Hydrogen in a lens-shaped cavity

Hard paraboloids keep an electron to r + z < 3 and r − z < 12, with H = −½∇² − 1/r, in atomic units. Enclose E, the lowest level with L_z = 2, in the 3D continuum.

Bounds are rounded outwards (lower ones down, upper ones up), as are the least and greatest ratios before they are added. Gaps come from the printed numbers.

The cavity runs from z = −6 to 1.5, so the free atom gives E ≥ −1/18. The ball of radius 1.5 about the nucleus fits inside, so a local-energy bound in it gives E ≤ 6.285. The ball of radius 7.5 contains the cavity, so a local-energy bound in it gives E ≥ 0.06833.

With ξ = r + z, η = r − z and ψ = (x + iy)² f(ξ)g(η), r(H − ε)ψ/ψ = α(ξ) + β(η) − 1, where
  αf = −ξf″ − 3f′ − ½εξf,
  βg = −ηg″ − 3g′ − ½εηg.
For positive f and g that vanish at the wall, min α + min β ≥ 1 proves E ≥ ε, and max α + max β ≤ 1 proves E ≤ ε, since (H − ε)ψ/ψ then has one sign (Barta). Put ξ = 3t in f and η = 12t in g, with derivatives in t from now on. When a quotient's numerator and denominator are expanded in t^j(1 − t)^(n − j), it is a weighted mean of the ratios of their coefficients.

At ε = 0.44:
  αf = −(1/3)t f″ − f′ − 0.66t f, and a finite α needs f″(1) = −3f′(1),
  f = (1 − t)(32 − 29t + 7t²) = 32 − 61t + 36t² − 7t³,
  α = (61 − 56.12t + 19.14t² − 4.62t³)/(32 − 29t + 7t²),
  with ratios 61/32 ≈ 1.9063, 126.88/67 ≈ 1.8937, 89.9/45 ≈ 1.9978, 19.4/10 ≈ 1.9400.
  βg = −(1/12)t g″ − 0.25g′ − 2.64t g, and a finite β needs g″(1) = −3g′(1),
  g = (1 − t)(1 + 3t + 3t² − 8t³ + 3t⁴) = 1 + 2t − 11t³ + 11t⁴ − 3t⁵,
  β = (−0.5 − 3.14t + 5.33t² − 16.67t³ + 21.12t⁴ − 7.92t⁵)/(1 + 3t + 3t² − 8t³ + 3t⁴),
  with ratios −0.5/1 ≈ −0.5000, −5.64/8 ≈ −0.7050, −12.23/25 ≈ −0.4892, −24.52/29 ≈ −0.8455, −11.29/13 ≈ −0.8685, −1.78/2 ≈ −0.8900.
Since 1.893 − 0.890 > 1, E ≥ 0.44.

At ε = 0.54:
  αf = −(1/3)t f″ − f′ − 0.81t f,
  f = (1 − t)(13 − 12t + 3t²) = 13 − 25t + 15t² − 3t³,
  α = (25 − 25.53t + 9.72t² − 2.43t³)/(13 − 12t + 3t²),
  with ratios 25/13 ≈ 1.9231, 49.47/27 ≈ 1.8322, 33.66/18 ≈ 1.8700, 6.76/4 ≈ 1.6900.
  3βg = −0.25t g″ − 0.75g′ − 9.72t g,
  g = (1 − t)(1 + 5t + 7t² − 7t³ − 6t⁴ + 4t⁵) = 1 + 4t + 2t² − 14t³ + t⁴ + 10t⁵ − 4t⁶,
  β = (−3 − 16.72t − 3.1t² − 28.54t³ + 20.04t⁴ + 58.32t⁵ − 38.88t⁶)/[3(1 + 5t + 7t² − 7t³ − 6t⁴ + 4t⁵)],
  with ratios −3/3 ≈ −1.0000, −34.72/33 ≈ −1.0521, −131.7/141 ≈ −0.9340, −268.14/273 ≈ −0.9822, −296.38/240 ≈ −1.2349, −101.22/90 ≈ −1.1247, −11.88/12 ≈ −0.9900.
Since 1.924 − 0.934 < 1, E ≤ 0.54.

Polynomials fitted to flatten α and β do better, and are checked exactly. Numerical solutions guide the fits and each ε. The ranges are taken at ε ≈ E, and gaps are relative to the rise 0.541 above the free level. Degree 2 gave no enclosure.
degree | range of α | range of β | lower | upper | relative gap | seconds
3 | 0.023 | 0.51 | 0.42 | 0.68 | 0.48 | 0.2
4 | 0.021 | 0.43 | 0.44 | 0.67 | 0.43 | 0.2
6 | 5.8e-5 | 0.025 | 0.4827 | 0.4892 | 0.012 | 0.1
8 | 6.4e-8 | 6.1e-4 | 0.48582 | 0.48599 | 3.1e-4 | 0.1
11 | 8.6e-12 | 3.5e-6 | 0.48590507 | 0.48590597 | 1.7e-6 | 0.2
15 | 1.4e-14 | 4.5e-10 | 0.48590551783 | 0.48590551795 | 2.2e-10 | 0.1
α and β approach the separation constants 1.895 and −0.895 (uncertified).

Varying the limit on r + z:
limit on r + z | lower | upper
2.1 | 0.745775 | 0.745776
2.7 | 0.554661 | 0.554662
3 | 0.485905 | 0.485906
4.2 | 0.304425 | 0.304426